Delsarte–Yudin bounds for 5 particles on a circle with the soft-core repulsion 1/(1 + (r/0.8)⁶)

N = 5 classical particles lie on the unit circle in ℝ², and r is the chord between two. The energy E sums 1/(1 + (r/0.8)⁶) over all 10 pairs, and E₀ is its minimum. Particles may coincide.

Bounds, including those on the energy's second difference in N, are rounded outwards (lower ones down, upper ones up). Gaps and the slack on the trial come from the printed bounds.

Write 1/(1 + (r/0.8)⁶) as f(t), with t = x·y = 1 − r²/2. For a pair at the angle θ put P_k(t) = cos kθ. By the addition theorem, each structure factor S_k = 1 + (2/5) Σ_pairs P_k(t) is a sum of squares. For h = Σ c_k P_k,
E = 12.5 c₀ − 2.5 h(1) + Σ_pairs (f − h) + 2.5 Σ_(k≥1) c_k S_k,
so E₀ ≥ 12.5 c₀ − 2.5 h(1) if h ≤ f and c₁, c₂, … ≥ 0. Numerically f = 0.280 + 0.462 P₁ + 0.270 P₂ + 0.0943 P₃ − 0.0116 P₄ − 0.0481 P₅ − 0.0416 P₆ + … The negative P₄ term rules out h = f.

Linear programs find h, and interval arithmetic proves h ≤ f. The dual optimum (uncertified) gives a particle w partners at each contact point t, and its first negative S_k shows the least degree worth trying next.
degree | t (w) with w ≥ 0.01 | f(t) | lower bound | next S_k ≤ −0.002 (k ≤ 30) | seconds
1 | −0.25 (4) | 0.017 | 0.165 | S₂ = −2.5 | 0.08
2 | −1 (1.4), 0.167 (2.6) | 0.004, 0.054 | 0.359 | S₃ = −1.7 | 0.09
3 | −0.809 (2), 0.309 (2) | 0.006, 0.09 | 0.47926726 | – | 0.09

The best of 300 descents has, numerically, the same distances around every particle. Its pairs lie at t = −0.809 (×5), 0.309 (×5), where f = 0.005505, 0.09035 (at the unrounded t). Its S_k start 0, 0, 0, 0, 5.0, 0. Its verified energy gives 0.47926726 ≤ E₀ ≤ 0.47926727. Relative to the upper bound, the gap is 66% at degree 1, 25% at 2 and under 0.0001% at 3.

A short certificate is exactly
h = 0.15929 + 0.2607 P₁ + 0.142 P₂ + 0.0428 P₃,
with h ≤ f proved on 14 subintervals. It has h(1) = 0.60479 against f(1) = 1, so E₀ ≥ 0.479150. Its slack on the trial is 0.000117. From unrounded values, the S_k supply under 0.1% of that. The table shares out the rest, assigning the trial's pairs to the nearest local minimum of f − h.
t | P₁, P₂, P₃ | f | h | pairs | share of slack
−0.81 | −0.81, 0.312, 0.304 | 0.00550 | 0.00548 | 5 | 80.9%
0.309 | 0.309, −0.809, −0.809 | 0.09034 | 0.09034 | 5 | 19.1%
1 | 1, 1, 1 | 1.00000 | 0.60479 | 0 | 0%

The same h gives E₀ ≥ 0.079645N² − 0.302395N for every N.
N | lower | trial's sites × occupancy | upper
3 | −0.191 | 3×1 | 0.029
4 | 0.0647 | 4×1 | 0.1351
5 | 0.479150 | 5×1 | 0.47926727
6 | 1.052 | 6×1 | 1.317
7 | 1.785 | 1×2 + 5×1 | 2.667
A negative bound says less than E₀ ≥ 0, which holds as f ≥ 0.
With the best bounds for 5, this puts E₀(6) − 2E₀(5) + E₀(4) between 0.15 and 0.50.